Boundary terms in a cluster bound for the Kondo lattice model on the kagome lattice at n = 1

Spin-½ electrons move on an infinite two-dimensional lattice with sites A, B and C in each cell. Each site i also has a localized spin ½, labelled i′. Each cell's bonds, with the far end's cell offset in brackets, are A–B, A–C, B–C, B–A(1,0), C–A(0,1), B–C(1,−1). Each site has four bonds.

  H = −Σ_bonds t T_ij + Σ_sites J_K S_i·S_i′,

with T_ij = Σ_σ (c†_iσ c_jσ + h.c.), n_i = n_i↑ + n_i↓ and S_i the spin at i. Here t = 1 and J_K = 6. There is n = 1 electron per site, and e is the ground-state energy per site.

Take the cluster A00 B00 C00 A01, with sites numbered 1 to 4 in that order. Sites are named by position, so B10 is site B of cell (1,0). Which equalities between the means of equivalent operators raise its lower bound on e most, starting from equal weights?

Bounds are rounded outwards (lower ones down, upper ones up). Gaps and percentages come from the printed numbers.

Averaging a ground state over the lattice's symmetries keeps its energy and gives equivalent terms equal means. All sites are equivalent. So if a cluster operator h has the same total coefficient, for each type of term, as one cell of H − μ Σ n_i, then 3e − 3μ = ⟨h⟩, which is at least the lowest level λ of h over all sectors of particle number and Sᶻ. Each bound has its own best μ, and a cluster's means refer to a mixture of the lowest states of h with the right density. The cluster has the bonds 12 13 23 34. Equal weights give
  h = −1.5(T_12 + T_13 + T_23 + T_34) + 4.5(S_1·S_1′ + S_2·S_2′ + S_3·S_3′ + S_4·S_4′) − μ[0.75(n_1 + n_2 + n_3 + n_4)],
and e ≥ −4.9569 at μ ≈ 0.00. The largest sector has 346 states. Some of the means that should agree are (uncertified)
  S_1·S_1′ −0.673, S_2·S_2′ −0.673, S_3·S_3′ −0.635, S_4·S_4′ −0.709;
  T_12 0.464, T_13 0.453, T_23 0.453, T_34 0.475.

Upper bounds come from trial states. Uncorrelated sites, filled at random so as to minimize just the on-site terms, have energy −4.5. A Fermi sea among frozen local spins (hardly any net spin) gives e ≤ −2.2637. Separate strips holding 5/6 of the bonds, in matrix-product states of bond dimension 120, give e ≤ −4.6864. A gap is the distance from a lower bound to −4.6864, relative to the energy −4.5 + 4.6864 = 0.1864 gained over the uncorrelated sites.

If operators F and G are equivalent in the lattice, a multiple of F − G may be added to h, and the best one forces ⟨F⟩ = ⟨G⟩. We write d_i = n_i↑ n_i↓, X_ij = Σ_σ (c†_iσ c_jσ + h.c.) n_i,−σ, Y_ij = Σ_σ (c†_iσ c_jσ + h.c.)(n_i,−σ − n_j,−σ)² and S_ij = ½ c†_i σ c_j + h.c. (σ being the Pauli matrices). For the five types of operator whose means disagree most, among simple ones on up to three orbitals, imposing just the most violated relation gives
  n_4 S_3·S_3′ − n_3 S_4·S_4′, with mean 0.074: e ≥ −4.9029;
  S_3·S_3′ − S_4·S_4′, with mean 0.074: e ≥ −4.8847;
  S_2′·S_12 − S_3′·S_34, with mean 0.043: e ≥ −4.9558;
  n_1 d_3 − n_3 d_4, with mean 0.042: e ≥ −4.9214;
  d_3 − d_4, with mean 0.040: e ≥ −4.9456.
Each step below makes such trials and keeps the best, reoptimizing all coefficients. An arrow is a translation, and ~ another symmetry.
step | F | G | their sites | ⟨F⟩, ⟨G⟩ before | both after | lower bound | its rise as a share of the starting gap
1 | S_3·S_3′ | S_4·S_4′ | C00 ~ A01 | −0.635, −0.709 | −0.673 | −4.8847 | 27%
2 | T_34 | T_23 | C00 A01 ~ B00 C00 | 0.499, 0.303 | 0.376 | −4.8741 | 3.9%
3 | Y_12 | Y_13 | A00 B00 ~ A00 C00 | 0.459, 0.270 | 0.344 | −4.8644 | 3.6%
4 | n_1 S_4·S_4′ | n_4 S_1·S_1′ | A00 A01 ~ A01 A00 | −0.673, −0.701 | −0.689 | −4.8583 | 2.3%
5 | X_12 | X_43 | A00 B00 ~ A01 C00 | 0.228, 0.148 | 0.183 | −4.8520 | 2.3%
6 | n_4 S_3·S_3′ | n_1 S_2·S_2′ | A01 C00 ~ A00 B00 | −0.673, −0.712 | −0.696 | −4.8413 | 4.0%
7 | n_4 T_13 | n_1 T_34 | A01 A00 C00 ~ A00 C00 A01 | 0.391, 0.329 | 0.329 | −4.8392 | 0.8%
8 | n_3 n_4 | n_1 n_3 | C00 A01 ~ A00 C00 | 0.990, 0.959 | 0.978 | −4.8289 | 3.8%
9 | S_3′·S_23 | S_4′·S_34 | C00 B00 ~ A01 C00 | 0.040, −0.0003 | 0.015 | −4.8280 | 0.3%
10 | X_23 | X_34 | B00 C00 ~ C00 A01 | 0.181, 0.162 | 0.172 | −4.8263 | 0.6%
11 | X_24 | X_42 | B00 A01 ~ A01 B00 | 0.058, −0.074 | −0.00002 | −4.8245 | 0.7%
12 | n_1 T_23 | n_2 T_13 | A00 B00 C00 ~ B00 A00 C00 | 0.317, 0.298 | 0.305 | −4.8231 | 0.5%
13 | S_3′·S_13 | S_3′·S_34 | C00 A00 ~ C00 A01 | 0.040, −0.001 | 0.015 | −4.8213 | 0.7%
14 | S_1′·S_13 | S_3′·S_23 | A00 C00 ~ C00 B00 | 0.031, 0.011 | 0.022 | −4.8192 | 0.8%
15 | X_43 | X_31 | A01 C00 ~ C00 A00 | 0.182, 0.166 | 0.173 | −4.8186 | 0.2%

At step 8 the largest mismatch, 0.246 between S_4′·S_14 and S_1′·S_14, would have gained 0.0002, against 0.0103 for the one kept. Steps 3, 4, 5, 6, 7, 8, 9, 10, 11, 12, 13, 14 and 15 bring in operators that h did not contain. Rounded to three decimals, the final certificate, at μ = 0.45, adds to h
  5.735(S_3·S_3′ − S_4·S_4′) + 1.082(T_34 − T_23) + 0.355(Y_12 − Y_13) + 1.614(n_1 S_4·S_4′ − n_4 S_1·S_1′) + 0.866(X_12 − X_43) + 2.879(n_4 S_3·S_3′ − n_1 S_2·S_2′) + 0.236(n_4 T_13 − n_1 T_34) + 1.539(n_3 n_4 − n_1 n_3) + 1.668(S_3′·S_23 − S_4′·S_34) + 0.869(X_23 − X_34) + 0.072(X_24 − X_42) + 0.382(n_1 T_23 − n_2 T_13) + 0.908(S_3′·S_13 − S_3′·S_34) + 0.748(S_1′·S_13 − S_3′·S_23) + 0.214(X_43 − X_31).
With 0, 1, 2, … electrons the lowest levels are about 0.00, −10.14, −14.86, −15.806, −15.806, −15.806, −15.807, −15.55, −2.70. The proved minimum gives e ≥ [−15.8068 + 0.45 × 3]/3 ≥ −4.8190. A separate certificate, not shown, has less rounded coefficients, and its own minimum over all particle numbers gives −4.8186.

Optimizing the weights of H's terms imposes 9 relations and gives −4.8099. Whole families (on any orbitals, primed or not), with P_ij = c†_i↑ c†_i↓ c_j↓ c_j↑ + h.c. and R_kij = c†_k↑ c†_k↓ (c_i↓ c_j↑ + c_j↓ c_i↑) + h.c., add to that:
family | more relations | lower bound | share of that gap closed
+ S_k·S_ij | 17 | −4.7986 | 9.1%
+ d_k S_i·S_j | 46 | −4.8031 | 5.5%
+ X_ij | 9 | −4.8041 | 4.7%
+ n_k S_i·S_j | 46 | −4.8042 | 4.6%
+ S_i·S_j | 15 | −4.8068 | 2.5%
+ n_i d_j | 9 | −4.8083 | 1.3%
+ d_i | 3 | −4.8089 | 0.8%
+ n_k T_ij | 4 | −4.8090 | 0.7%
+ d_k T_ij | 4 | −4.8093 | 0.5%
+ R_kij | 4 | −4.8093 | 0.5%
+ n_i n_j | 3 | −4.8095 | 0.3%
+ the families on up to two orbitals together | 48 | −4.8004 | 7.7%
The first eight families' largest mismatches at the optimized weights are S_4′·S_24 0.048 against S_2′·S_24 −0.010; d_4 S_3·S_3′ −0.004 against d_3 S_4·S_4′ −0.017; X_12 0.177 against X_34 0.146; n_3 S_3′·S_4 0.033 against n_1 S_1′·S_2 −0.019; S_3′·S_4 0.031 against S_1′·S_2 −0.014; n_4 d_3 0.024 against n_3 d_4 0.007; d_3 0.034 against d_4 0.019; n_1 T_23 0.301 against n_3 T_12 0.293.
The families Y_ij, d_i d_j and P_ij, with nine relations in all, gain next to nothing alone and have no row.

The gap 0.1140 of the bound −4.8004 splits among the terms of H by the difference of their uncertified means:
term | coefficient per site | mean in the bound | in the best trial state | part of the gap
S_i·S_i′ | 6 | −0.6981 | −0.7186 | −0.123
T_ij | −2 | 0.3060 | 0.1874 | 0.237

Result: −4.7986 ≤ e ≤ −4.6864, a gap of 60%. The lower bound comes from adding the family S_k·S_ij, by a separate certificate that is not shown.